Heat-bath dynamics of an Ising chain with second-neighbour coupling

Each site of an infinite chain has a spin + or −. A configuration's weight has a factor 1/2 for each pair of equal neighbours, 2 for each equal pair at distance 2 and 4 for each + spin. At rate 1 each site is redrawn given all the others. Bound the generator's gap Δ in equilibrium.

All bounds are rounded outwards (lower ones down, upper ones up). The percentage width comes from the printed bounds, as does the percentage after “at least”, which is rounded down.

Minus the generator is H = Σhᵢ, with projectors hᵢ = 1 − (conditional average over site i). In each context, with a dot for that site, the odds of +:− are
4:1 in ++·++ ++·−− +−·+− −+·−+ −−·++ −−·−−
1:1 in ++·+− −+·++ −+·−− −−·+−
16:1 in ++·−+ +−·++ +−·−− −−·−+
64:1 in +−·−+
1:4 in −+·+−

Path coupling gives Δ ≥ κ if a one-site difference between two copies always heals faster, by κ, than it spreads. It spreads to a neighbour at the difference of that neighbour's two flip rates. The worst contexts, one for each net rate:
context | healing rate | spreading rates at offsets −2,−1,1,2 | net
++++·+−++ | 1 | 3/10, 12/85, 48/1105, 3/10 | 14/65
++++·++++ | 1 | 3/10, 12/85, 12/85, 3/10 | 2/17
++++·−+−+ | 1 | 3/10, 3/10, 3/10, 48/1105 | 25/442
++++·++−− | 1 | 3/10, 12/85, 3/10, 3/10 | −7/170
−++−·−++− | 1 | 3/10, 3/10, 3/10, 3/10 | −1/5
So it fails.

H² is H plus anticommutators, and only nearby ones can be negative. They obey {hᵢ,hⱼ} ≥ −c(hᵢ + hⱼ), with c the largest canonical correlation below 1 between the two sites, given the rest. The leading cases at each distance, one for each nonzero value:
context | joint weights | c²
++··++ | [[64,16], [16,1]] | 192²/(80·17·80·17) = 0.0199
++··+− | [[16,16], [4,1]] | 48²/(32·5·20·17) = 18/425
++··−+ | [[64,4], [64,1]] | 192²/(68·65·128·5) = 72/5525
−+··+− | [[4,4], [4,1]] | 12²/(8·5·8·5) = 9/100
++·+·++ | [[4,1], [1,1]] | 3²/(5·2·5·2) = 9/100
++·+·−+ | [[16,1], [4,1]] | 12²/(17·5·20·2) = 18/425
++·−·++ | [[64,4], [4,1]] | 48²/(68·5·68·5) = 0.0199
++·−·−+ | [[256,4], [16,1]] | 192²/(260·17·272·5) = 0.00613
+−·−·+− | [[64,16], [1,1]] | 48²/(80·2·65·17) = 72/5525
+−·−·−+ | [[1024,16], [16,1]] | 768²/(1040·17·1040·17) = 0.00189
So c ≤ 0.3 and 0.3 at distances 1 and 2: H² ≥ (1 − 2Σc)H has coefficient −1/5 and fails.

The transfer matrix on ++, +−, −+, −− is [[8,2,0,0], [0,0,16,1], [4,4,0,0], [0,0,8,2]]/2. From x⁴ − 5x³ − 12x² + 60x − 36 = 0 its top eigenvalue is 5.391, with left vector (1, 0.4435, 0.6956, 0.05050) and right (1, 1.391, 0.8871, 0.8080). Unrounded, these give P(+++) = 0.32613, P(++−) = 0.11343, P(+−+) = 0.25664, P(+−−) = 0.01461, P(−++) = 0.11343, P(−+−) = 0.15782, P(−−+) = 0.01461, P(−−−) = 0.00333.

Upper bounds. A test function Σₓe^(ikx)uₓ gives Δ ≤ f/S, its Dirichlet form over its variance, per site. Below, [w] is 1 where the string w occurs and 0 elsewhere. For u = spin at k = π, f sums probability × rate × |change|² over one direction of each move that contributes: ++(−→+)++ 0.0449 × 4/5 × 4; ++(−→+)+− 0.0624 × 1/2 × 4; ++(−→+)−+ 0.00498 × 16/17 × 4; ++(−→+)−− 0.00113 × 4/5 × 4; −+(−→+)++ 0.0624 × 1/2 × 4; −+(−→+)+− 0.0869 × 1/5 × 4; −+(−→+)−+ 0.00692 × 4/5 × 4; −+(−→+)−− 0.00158 × 1/2 × 4; +−(−→+)++ 0.00498 × 16/17 × 4; +−(−→+)+− 0.00692 × 4/5 × 4; +−(−→+)−+ 0.00221 × 64/65 × 4; +−(−→+)−− 0.000503 × 16/17 × 4; −−(−→+)++ 0.00113 × 4/5 × 4; −−(−→+)+− 0.00158 × 1/2 × 4; −−(−→+)−+ 0.000503 × 16/17 × 4; −−(−→+)−− 0.000114 × 4/5 × 4. S is the Fourier sum of the covariances at all distances, and both come from unrounded values. The best few distinct bounds from each length of string, with k the best multiple of π/2 or π/3 for each u:
u | mean | covariance at distance 0, 1, … | k | S | f | Δ ≤
spin | 0.422 | 0.822, −0.263, 0.310 | π | 2.98 | 0.571 | 0.192
[++] | 0.440 | 0.246, 0.133, 0.0488 | 0 | 0.7130 | 0.4867 | 0.683
[+−] | 0.271 | 0.198, −0.0736, 0.0757 | π | 0.7574 | 0.1666 | 0.220
[+−+] | 0.257 | 0.191, −0.0659, 0.0754 | π | 0.735 | 0.146 | 0.199
[−+−] | 0.158 | 0.133, −0.0249, 0.0620 | π | 0.4744 | 0.1478 | 0.312
[+−+−] | 0.149 | 0.127, −0.0223, 0.0599, −0.0223 | π | 0.4610 | 0.1522 | 0.331
Optimizing u on 3, 4, 5, 7, 9 sites (4, 8, 16, 64, 256 parameters, 0.5 s) gives Δ ≤ 0.1910, 0.1910, 0.1909, 0.1909, 0.1909 at k = π.

Lower bounds. Let εₘ be the least nonzero level of m consecutive terms with the worst fixed boundary. Terms more than 2 apart commute, so their products are ≥ 0, and ‖h‖ ≤ 1. Squaring the block and adding its translates, as Knabe did, then gives Δ ≥ (mεₘ − 2²)/(m − 2), which no length below makes positive. A semidefinite program also finds a γ for which H² − γH splits into positive m-term pieces and positive distant products, so Δ ≥ γ.
m | largest matrix | εₘ ≥ | that boundary | unknowns in the program | γ | seconds
3 | 8 | 0.4934 | −+…−− | 96 | 0.177 | 0.07
4 | 16 | 0.3765 | −−…−− | 448 | 0.1865 | 0.2
5 | 32 | 0.3537 | −−…−− | 1920 | 0.1865 | 2
6 | 64 | 0.3007 | −−…−− | – | not run | 0.03
7 | 128 | 0.2888 | −−…−− | – | not run | 0.08
8 | 256 | 0.2658 | −−…−− | – | not run | 0.4

So 0.1865 ≤ Δ ≤ 0.1909, a width of 2.3% of the upper bound. The level ε₈ exceeds Δ by at least 39%.